SU(4) fermions at fillings 2/5, 9/10 and 7/3 of the lowest Landau level, with dipolar repulsion

Fermions with four degenerate flavours on the infinite plane are confined to the lowest Landau level, with ν particles per flux quantum. Lengths are in magnetic lengths. Parallel dipoles stand side by side in a frozen Gaussian transverse state with oscillator length 0.2. The net contact term is tuned to zero, and the rest falls as 1/r³. The pair potential is v(r) = (4/√π) ∫₀^∞ s² exp(−s²r²) ds/(1 + 0.08s²)^(3/2). We bound ε, the least interaction energy per particle less the uniform mean field, over all flavour states, in this projected model.

Bounds are rounded outwards: lower ones and their terms down, and upper ones (the trial states' energies) up. Gaps and percentages come from the printed numbers.

The guiding centres Rⱼ have a structure factor s = ⟨|Σⱼ exp(ik·Rⱼ)|²⟩/N ≥ 0, averaged over angles and without the mean density's peak. Write x = k² and [f] = ∫s f exp(−x/2) dx. A particle has on average aₘ = 2ν − 2(−1)ᵐ + [Lₘ] ≥ 0 partners of relative angular momentum m, with Laguerre's Lₘ(x). Swapping a pair's flavours gives −(−1)ᵐ, so the SU(4) generators' structure factor, also nonnegative, has moments [Lₘ]′ = 15/2 − (5/4)aₘ for even m and −15/2 + (3/4)aₘ for odd m. Pairs of holes can't be negative in number either, so aₘ ≥ 20 − 40/ν for odd m and 12 − 24/ν for even m. With U = v̂/(4π), ε = ε₀ + [U]/2, where ε₀ = −½∫U exp(−x/2) dx = −1.4970, rounded down. Since s ≥ 0, any W ≤ U has [W] ≤ [U], and any Y ≥ 0 has [Y] ≥ 0. A certificate is a W whose moment the constraints bound from below. Interval arithmetic proves each inequality for all x > 0.

ν = 2/5.
W = 1.48L₀ + 0.08L₁ = 1.56 − 0.08x ≤ U

x | 0.5 | 1 | 2 | 3.3 | 7 | 10 | 15
U | 1.678 | 1.565 | 1.423 | 1.300 | 1.087 | 0.977 | 0.848
W | 1.520 | 1.480 | 1.400 | 1.296 | 1.000 | 0.760 | 0.360

So [W] = 2.8 − 3.12ν + 1.48a₀ + 0.08a₁, and ε ≥ −1.4970 + 0.7760 = −0.7210.

ν = 9/10.
W = 1.076L₀ + 0.003L₃ = 1.079 − 0.009x + 0.009x²/2 − 0.003x³/6 ≤ U

x | 0.5 | 1 | 2 | 3.3 | 8.5 | 15
U | 1.678 | 1.565 | 1.423 | 1.300 | 1.027 | 0.848
W | 1.076 | 1.074 | 1.075 | 1.080 | 1.021 | 0.269

So [W] = 2.146 − 2.158ν + 1.076a₀ + 0.003a₃, and ε ≥ −1.4970 + 0.1019 = −1.3951.

ν = 7/3. No short certificate was found that gains much.

Upper bounds come from Hartree–Fock states with full flavours and one partly filled. Uniform occupation f of a flavour gives its particles fε₀. One crystal with nearly the same aₘ as another is left out.

State | ν = 2/5 | ν = 9/10 | ν = 7/3
uniform occupation | −0.598 | −1.347 | −1.354
stripes | −0.658 (period 3.8) | −1.351 (period 5.2) | −1.363 (period 3.9)
triangular Wigner crystal | −0.672 | −1.351 (of holes) | −1.365
triangular crystal of 2-particle bubbles | −0.642 | – | −1.359

Optimized lower bounds follow, first from the pair constraints up to a given m, and last with one group of them left out.

Constraints | ν = 2/5 | ν = 9/10 | ν = 7/3 | Time
s ≥ 0 alone | −1.497 | −1.497 | −1.497 | –
m ≤ 1 | −0.719 | −1.422 | −1.497 | 0.04 s
m ≤ 3 | −0.714 | −1.395 | −1.497 | 0.04 s
m ≤ 5 | −0.714 | −1.394 | −1.497 | 0.06 s
m ≤ 7 | −0.714 | −1.394 | −1.497 | 0.07 s
m ≤ 11 | −0.714 | −1.394 | −1.497 | 0.1 s
m ≤ 15 | −0.714 | −1.394 | −1.497 | 0.2 s
m ≤ 19 | −0.714 | −1.394 | −1.497 | 0.2 s
m ≤ 19 without aₘ ≥ 0 | −1.497 | −1.497 | −1.497 | –
m ≤ 19 without the flavour channel | −0.714 | −1.394 | −1.497 | –
m ≤ 19 without hole pairs | – | – | −1.497 | –

With gaps relative to the best trial energy:
At ν = 2/5, −0.714 ≤ ε ≤ −0.672 (6.3%); at maximal polarization, the pair constraints of the one partly filled flavour give ε ≥ −0.712.
At ν = 9/10, −1.394 ≤ ε ≤ −1.351 (3.2%); at maximal polarization, the pair constraints of the one partly filled flavour give ε ≥ −1.352.
At ν = 7/3, −1.497 ≤ ε ≤ −1.365 (9.7%); at maximal polarization, the pair constraints of the one partly filled flavour give ε ≥ −1.370.

The first amplitudes at the relaxations' optima are uncertified, and 0 means under 0.0005. They're left out for ν = 7/3.

m | 0 | 1 | 2 | 3 | 4 | 5 | 6 | 7
pseudopotential Vₘ | 1.62 | 0.158 | 0.0520 | 0.0269 | 0.0170 | 0.0120 | 0.00900 | 0.00708
ν = 2/5: aₘ with pair constraints | 0 | 0 | 0 | 0.07 | 5.83 | 0 | 0 | 0
in the best trial state | 0 | 0.58 | 0 | 2.01 | 0 | 2.11 | 0 | 1.28
ν = 9/10: aₘ with pair constraints | 0 | 2.33 | 3.67 | 0 | 0 | 2.36 | 6.67 | 0
in the best trial state | 0 | 3.56 | 0 | 3.56 | 0 | 3.56 | 0 | 3.56